Temple and Schur bounds for Mn₃Cr as a butterfly

Site 1 is Cr³⁺ (s = 3/2); sites 2, 3, 4 are Mn²⁺ (s = 5/2). H = Σ J Sᵢ·Sⱼ over 5 bonds (model values, cm⁻¹):
J = 12 on 1–3, 1–4
J = 7 on 1–2
J = 1 on 2–3, 2–4
Bound E(S), the lowest energy of total spin S, and find the ground state's spin.

Bounds are rounded outwards (lower ones down, upper ones up), and the squared elements w and the terms of Schur's sum are rounded up. Errors and differences come from the printed numbers.

With S(…) summing spins, H is H₀ = S₂·S(3,4) + 12 S₁·S(2,3,4) plus V = −5 S₁·S₂. If S(3,4) and S(2,3,4) have spins a and b, H₀ has Kambe's levels ε = −0.5 a(a+1) − 5.5 b(b+1) + 6 S(S+1) − 26.875. Also −5 S₁·S₂ ≥ −5×(3/2)×(5/2) = −18.75.

By Weyl, a sector's nth level is at least its nth ε − 18.75; ρ is this bound for n = 2. Its first Kambe state has ⟨H⟩ = η ≥ E, where each bond of V adds J × projection factors × the dot product of the groups it joins. V's squared elements w to other states follow from 6j symbols, and only nonzero ones are listed. Temple gives E ≥ η − Σw/(ρ − η) if η < ρ. The Schur complement gives E ≥ L if L < ρ and Σ w/(ε − 18.75 − L) ≤ η − L.

S = 6, 10 multiplets: (a, b) = (5, 15/2) at ε = −140.5, (5, 13/2) at −58, (4, 13/2) at −53, (5, 11/2) at 13.5, …
  η = −140.5 − 5×(1/3)×(−51/4) = −119.25, and ρ = −76.75.
  To (5, 13/2) at −58: w = 5²×16/7 < 57.15
  Temple: E ≥ −119.25 − 57.15/42.5 ≥ −120.595.
  Schur: L = −120.555 works, as 57.15/43.805 ≤ 1.3047 ≤ 1.305.

S = 5, 14 multiplets: (a, b) = (5, 13/2) at ε = −130, (4, 13/2) at −125, (5, 11/2) at −58.5, (4, 11/2) at −53.5, …
  η = −130 − 5×(11/39)×(−45/4) = −5935/52, between −114.1347 and −114.1346, and ρ = −143.75.
  To (5, 11/2) at −58.5: w = 5²×675/169 < 99.86
  Temple fails, as η ≥ ρ.
  Schur: L = −143.751 works, as 99.86/66.501 ≤ 1.5017 ≤ 29.6163. Only L < ρ stops L from rising, although V doesn't couple the first state to the second.

S = 4, 18 multiplets: (a, b) = (5, 11/2) at ε = −118.5, (4, 11/2) at −113.5, (3, 11/2) at −109.5, (5, 9/2) at −58, …
  η = −118.5 − 5×(29/143)×(−39/4) = −4779/44, between −108.6137 and −108.6136, and ρ = −132.25.
  To (5, 9/2) at −58: w = 5²×3024/605 < 125
  Temple fails, as η ≥ ρ.
  Schur: L = −132.251 works, as 125/55.501 ≤ 2.2523 ≤ 23.6373. Only L < ρ stops L from rising, although V doesn't couple the first state to the second.

S = 3, 19 multiplets: (a, b) = (5, 9/2) at ε = −106, (4, 9/2) at −101, (3, 9/2) at −97, (2, 9/2) at −94, …
  η = −106 − 5×(7/99)×(−33/4) = −1237/12, between −103.0834 and −103.0833, and ρ = −119.75.
  To (5, 7/2) at −56.5: w = 5²×91/18 < 126.4
  Temple fails, as η ≥ ρ.
  Schur: L = −119.751 works, as 126.4/44.501 ≤ 2.8404 ≤ 16.6676. Only L < ρ stops L from rising, although V doesn't couple the first state to the second.

Diagonalization certifies −120.08670 ≤ E(6) ≤ −120.08669. Errors from that upper end, relative to η − E ≈ −119.25 + 120.08669 = 0.83669, with Schur and Ritz keeping the lowest Kambe states exactly:
  Weyl: ≥ −159.25 (4681%)
  Temple: ≥ −120.595 (61%)
  1 state: ≥ −120.555 (56%), ≤ −119.25 (100%)
  2 to 3 states: ≥ −120.0888 (0.25%), ≤ −120.072 (1.8%)
  5 states: ≥ −120.08671 (<0.01%), ≤ −120.08658 (0.013%)
Second-order perturbation theory, −119.25 − 57.15/82.5 ≈ −119.943, is too high by 17% of η − E.

For other spins Weyl gives E(2) ≥ −111.25 from (5, 7/2), E(1) ≥ −96.75 from (5, 5/2), E(0) ≥ −76.25 from (4, 3/2), and no less for the rest. That leaves S = 4, 5 and 6 open. With every sector diagonalized, E(6) ≤ −120.08669 and any other spin has E ≥ −115.7889, so 6 is lowest, by at least 4.29779 cm⁻¹.